Densest packings on the edge-decorated honeycomb lattice that avoid given separations

The infinite edge-decorated honeycomb lattice has sites (2,0), (0,2) of type A and (3,0), (1,1), (0,3) of type B, repeated with periods (2,2) and (−2,4), with metric R² = x² + xy + y². Each site has an occupation n = 0 or 1. Pairs fall into symmetry classes, and no two particles may form a pair of an excluded class.

class | R² | example | pairs per site
1 | 1 | (2,0) to (1,1), A–B | 6/5
2 | 3 | (3,0) to (1,1), B–B | 6/5
3 | 4 | (2,0) to (0,2), A–A | 3/5
4 | 7 | (0,2) to (3,0), A–B | 12/5
5 | 9 | (3,0) to (0,3), B–B | 6/5
6 | 12 | (−2,0) to (0,2), A–A | 6/5
6′ | 12 | (3,0) to (−1,2), B–B, a site at its midpoint | 6/5
6″ | 12 | (−1,−1) to (1,1), B–B, no site at its midpoint | 3/5

Bound the greatest density θ of this hard-core gas, over all configurations, when the excluded classes are {1, 2, 3, 4, 5}, {1, 2, 3, 4, 5, 6}, {1, 2, 3, 4, 5, 6, 6′} or {1, 2, 3, 4, 5, 6, 6′, 6″}.

An inequality that holds in every state of a small cluster can be averaged over all the cluster's symmetry images. That makes it a linear constraint on θ = ⟨n⟩ in any configuration, periodic or not. Below, a, b, c, … are the values on a cluster's sites, in order, and brackets give the classes of their pairs. In terms of the densities on each type of site, θ = (2θ_A + 3θ_B)/5.

Excluding {1, 2, 3, 4, 5}.
On the pair a (3,0), b (1,1) [types BB; excluded], ⟨(1−a)(1−b)⟩ = 1 − 2θ_B ≥ 0. Hence θ ≤ 7/10.
On (2,0), (0,2) [types AA; excluded], ⟨(1−a)(1−b)⟩ = 1 − 2θ_A ≥ 0. With the constraints so far, θ ≤ 1/2.
On the 5-site cluster a (2,−1), b (2,0), c (3,0), d (1,1), e (0,2) [types BABBA; all pairs excluded], only one particle fits, so 1 − 2θ_A − 3θ_B ≥ 0. With the constraints so far, θ ≤ 1/5.
With particles only where x − y ≡ 2 mod 3 (5-site cell), θ = 1/5 is attained.

Excluding {1, 2, 3, 4, 5, 6}. The bound θ ≤ 1/5 still holds.
With particles only where x + 2y ≡ 0 mod 6 (5-site cell), θ = 1/5 is attained.

Excluding {1, 2, 3, 4, 5, 6, 6′}.
On a (2,−1), b (2,0), c (3,0), d (4,0), e (1,1), f (4,1), g (−1,2), k (0,2), l (0,3), m (0,4), o (2,4) [types BABABBBABAA], add these lines, whose means follow the arrows:
  −2(b + d + k) → −6θ_A
  −g − 2(a + c + e + l) → −9θ_B
  2dl − 2fm → 0, in a further class 7, with R² = 13
  dg − go → 0, in a further class 9, with R² = 19
Over 26 allowed states the least sum is −2, so 2 − 6θ_A − 9θ_B ≥ 0. With the constraints so far, θ ≤ 2/15.
With particles only at (1,−2), (−4,0), (4,1), (0,2), with periods (6,−6), (6,6) (30-site cell), θ = 2/15 is attained.

Excluding {1, 2, 3, 4, 5, 6, 6′, 6″}. The bound θ ≤ 2/15 still holds.
With the same packing, θ = 2/15 is attained.

excluded classes | sites in the largest cluster that the bound uses | upper bound | packing's density | gap relative to that density
{1, 2, 3, 4, 5} | 5 | 1/5 | 1/5 | 0
{1, 2, 3, 4, 5, 6} | 5 | 1/5 | 1/5 | 0
{1, 2, 3, 4, 5, 6, 6′} | 11 | 2/15 | 2/15 | 0
{1, 2, 3, 4, 5, 6, 6′, 6″} | 11 | 2/15 | 2/15 | 0